The best shape of cluster for the Hubbard model on the martini lattice at n = 1

Spin-½ electrons move on an infinite two-dimensional lattice with sites A, B, C and D in each cell. Each cell's bonds, with the far end's cell offset in brackets, are of two types:
  α (spokes): A–B, C–A(1,0), D–A(0,1), with t = 1
  β (triangles): B–C, B–D, C–D, with t = 0.5
Each site has three bonds.

  H = −Σ_bonds t T_ij + Σ_sites U d_i,

with T_ij = Σ_σ (c†_iσ c_jσ + h.c.), n_i = n_i↑ + n_i↓ and d_i = n_i↑ n_i↓. Here U = 6. There is n = 1 electron per site, and e is the ground-state energy per site.

Which of these clusters of seven sites gives the highest lower bound on e? Sites are named by position, so B10 is site B of cell (1,0).
  (a) B01 C01 C10 D10 A11 B11 D11
  (b) A01 B01 C01 B10 D10 A11 B11
  (c) A01 B01 C01 A10 B10 D10 A11
  (d) C01 D01 A02 B02 D10 A11 B11
  (e) A01 B01 C01 D01 B10 D10 A11
  (f) A01 B01 C01 D01 D10 A11 B11
  (g) A00 B00 C00 D00 A01 B01 A10
  (h) B00 C00 D00 A01 B01 A10 B10
  (i) B00 C00 D00 A01 B01 C01 D01

Bounds are rounded outwards (lower ones down, upper ones up). Gaps come from the printed numbers.

Averaging a ground state over the lattice's symmetries keeps its energy and gives equivalent terms equal means. The equivalent sites are B ~ C ~ D. So if a cluster operator h has the same total coefficient, for each type of term, as one cell of H − μ Σ n_i, then 4e − 4μ = ⟨h⟩, which is at least the lowest level λ of h over all sectors of particle number and Sᶻ. Each bound has its own best μ, and a cluster's means refer to a mixture of the lowest states of h with the right density. A cell has three α bonds and three β bonds, so with the sites numbered as listed, equal weights are:
cluster | bonds | shape | weight of a bond (α, β) | of a site (A, B)
(a) | α 25 45 56, β 12 34 67 | tree | 1, 1 | 1, 1/2
(b) | α 12 36 56 67, β 23 45 | tree | 3/4, 3/2 | 1/2, 3/5
(c) | α 12 37 45 67, β 23 56 | path | 3/4, 3/2 | 1/3, 3/4
(d) | α 16 23 34 56 67, β 12 | tree | 3/5, 3 | 1/2, 3/5
(e) | α 12 37 67, β 23 24 34 56 | triangle, four dangling sites | 1, 3/4 | 1/2, 3/5
(f) | α 12 36 56 67, β 23 24 34 | triangle, four dangling sites | 3/4, 1 | 1/2, 3/5
(g) | α 12 37 45 56, β 23 24 34 | triangle, four dangling sites | 3/4, 1 | 1/3, 3/4
(h) | α 26 34 45 67, β 12 13 23 | triangle, four dangling sites | 3/4, 1 | 1/2, 3/5
(i) | α 34 45, β 12 13 23 56 57 67 | two triangles | 3/2, 1/2 | 1, 1/2

Upper bounds come from trial states. Uncorrelated sites, filled at random so as to minimize just the on-site terms, have energy 0. A Hartree–Fock state in a tripled cell (local spins up to 0.46, hardly any net spin) gives e ≤ −0.2877. Separate strips holding 8/9 of the bonds, in matrix-product states of bond dimension 120, give e ≤ −0.3388. A gap is the distance from a lower bound to −0.3388, relative to the energy 0.3388 gained over the uncorrelated sites.

Each bound is at its best μ. N lists the particle numbers in one optimal mixture, with uncertified probabilities.
cluster | equal weights | optimized weights | gap | N | seconds
(a) | −0.5472 | −0.4871 | 44% | 7 | 0.7
(b) | −0.6041 | −0.4882 | 44% | 6 (0.014), 7 (0.973), 8 (0.013) | 2
(c) | −0.6030 | −0.5379 | 59% | 6 (0.015), 7 (0.969), 8 (0.016) | 0.9
(d) | −0.7201 | −0.4962 | 46% | 6 (0.033), 7 (0.933), 8 (0.034) | 2
(e) | −0.6510 | −0.4799 | 42% | 6 (0.01), 7 (0.98), 8 (0.01) | 2
(f) | −0.5171 | −0.3988 | 18% | 6 (0.05), 7 (0.90), 8 (0.05) | 1
(g) | −0.5627 | −0.4756 | 40% | 7 (0.996), others (0.004) | 1
(h) | −0.5241 | −0.4685 | 38% | 6 (0.01), 7 (0.97), 8 (0.02) | 0.9
(i) | −0.6302 | −0.4717 | 39% | 7 (0.997), others (0.003) | 1

Cluster (f) is best either way. More bonds do not settle it: (i) has 8, against 7 in (f). Reweighting helps (d) most, by 0.2239.

The weights of (c), at μ = 3, round to
  h = −0.56(T_12 + T_45)/2 − 2.44(T_37 + T_67)/2 − 1.5(T_23 + T_56)/2 − 0.12(d_1 + d_4)/2 + 6.12 d_7 + 5.82(d_2 + d_5)/2 + 12.18(d_3 + d_6)/2 + 0.06(n_1 + n_4)/2 − 3.06 n_7 − 2.91(n_2 + n_5)/2 − 6.09(n_3 + n_6)/2.
With 0, 1, 2, … electrons the lowest levels are about 0.00, −4.86, −8.73, −11.18, −12.87, −14.05, −14.152, −14.151, −14.152, −14.05, −12.87, −11.18, −8.73, −4.86, 0.00. The proved minimum gives e ≥ [−14.1520 + 3 × 4]/4 = −0.5380. A separate certificate, not shown, has less rounded coefficients, and its own minimum over all particle numbers gives −0.5379.

The weights of (h), at μ = 2.98, round to
  h = −1.96(T_26 + T_34)/2 − 1.04(T_45 + T_67)/2 − 0.72(T_12 + T_13)/2 − 0.78 T_23 + 6(d_4 + d_6)/2 + 15.49(d_2 + d_3)/2 + 2.51(d_5 + d_7)/2 − 2.98(n_4 + n_6)/2 − 0.03 n_1 − 7.68(n_2 + n_3)/2 − 1.23(n_5 + n_7)/2.
The levels are about 0.00, −4.95, −8.82, −10.77, −12.54, −13.19, −13.793, −13.795, −13.795, −13.18, −12.54, −10.70, −8.72, −4.81, 0.16. The proved minimum gives e ≥ [−13.7954 + 2.98 × 4]/4 ≥ −0.4689. A separate certificate with less rounded coefficients gives −0.4685.

For (f), at μ = 3.16, h is the sum over rows of the coefficient times the average of the operators.
operators | equal share | mean at equal shares (uncertified) | optimized coefficient, rounded
T_ij on α bonds, total −3:
  T_12 | 1/4 | 1.33 | −0.21
  T_36 | 1/4 | 0.74 | −1.37
  T_56, T_67 | 1/2 | 0.90 | −1.42
T_ij on β bonds, total −1.5:
  T_23 | 1/3 | 0.28 | −0.73
  T_24 | 1/3 | 0.30 | −0.31
  T_34 | 1/3 | 0.84 | −0.46
d_i on A, total 6:
  d_1 | 1/2 | 0.07 | −0.05
  d_6 | 1/2 | 0.11 | 6.05
d_i on B, C and D, total 18:
  d_2 | 1/5 | 0.09 | 3.63
  d_3 | 1/5 | 0.07 | 11.01
  d_4 | 1/5 | 0.03 | 0.8
  d_5, d_7 | 2/5 | 0.05 | 2.56
n_i on A, total −3.16:
  n_1 | 1/2 | 1.01 | 0.03
  n_6 | 1/2 | 0.99 | −3.19
n_i on B, C and D, total −9.48:
  n_2 | 1/5 | 1.01 | −1.85
  n_3 | 1/5 | 0.99 | −5.56
  n_4 | 1/5 | 0.99 | −0.55
  n_5, n_7 | 2/5 | 1.00 | −1.52
The levels are about 0.00, −6.35, −10.14, −12.04, −13.19, −13.80, −14.233, −14.235, −14.243, −13.94, −13.57, −12.76, −10.96, −7.47, −1.28. The proved minimum gives e ≥ [−14.2429 + 3.16 × 4]/4 ≥ −0.4008. A separate certificate with less rounded coefficients gives −0.3988. Equal weights let ⟨T_12⟩ exceed ⟨T_36⟩ by 0.59, and the optimum brings both to about 0.80.

The gap 0.0600 of (f) splits among the terms of H by the difference of their uncertified means:
term | coefficient per site | mean in the bound | in the best trial state | part of the gap
T_ij on α bonds | −0.75 | 0.79560 | 0.72072 | 0.0562
T_ij on β bonds | −0.375 | 0.40515 | 0.21476 | 0.0714
d_i on A | 1.5 | 0.09316 | 0.07658 | −0.0249
d_i on B, C and D | 4.5 | 0.04669 | 0.03720 | −0.0427

Two shapes can share H, each adding its own λ. Pairing (f) with (a), (b), (c), (d), (e), (g), (h) or (i) gains nothing at this precision.

Result: −0.3988 ≤ e ≤ −0.3388, a gap of 18%. The lower bound comes from the separate certificate for cluster (f). The best mean-field energy found, −0.2877, is too high by 0.0511 to 0.1111.

With U tripled, the optimized bounds become (a) −0.1698, (b) −0.1710, (c) −0.1977, (d) −0.1742, (e) −0.1733, (f) −0.1385, (g) −0.1729, (h) −0.1707 and (i) −0.1701, so the lead is unchanged.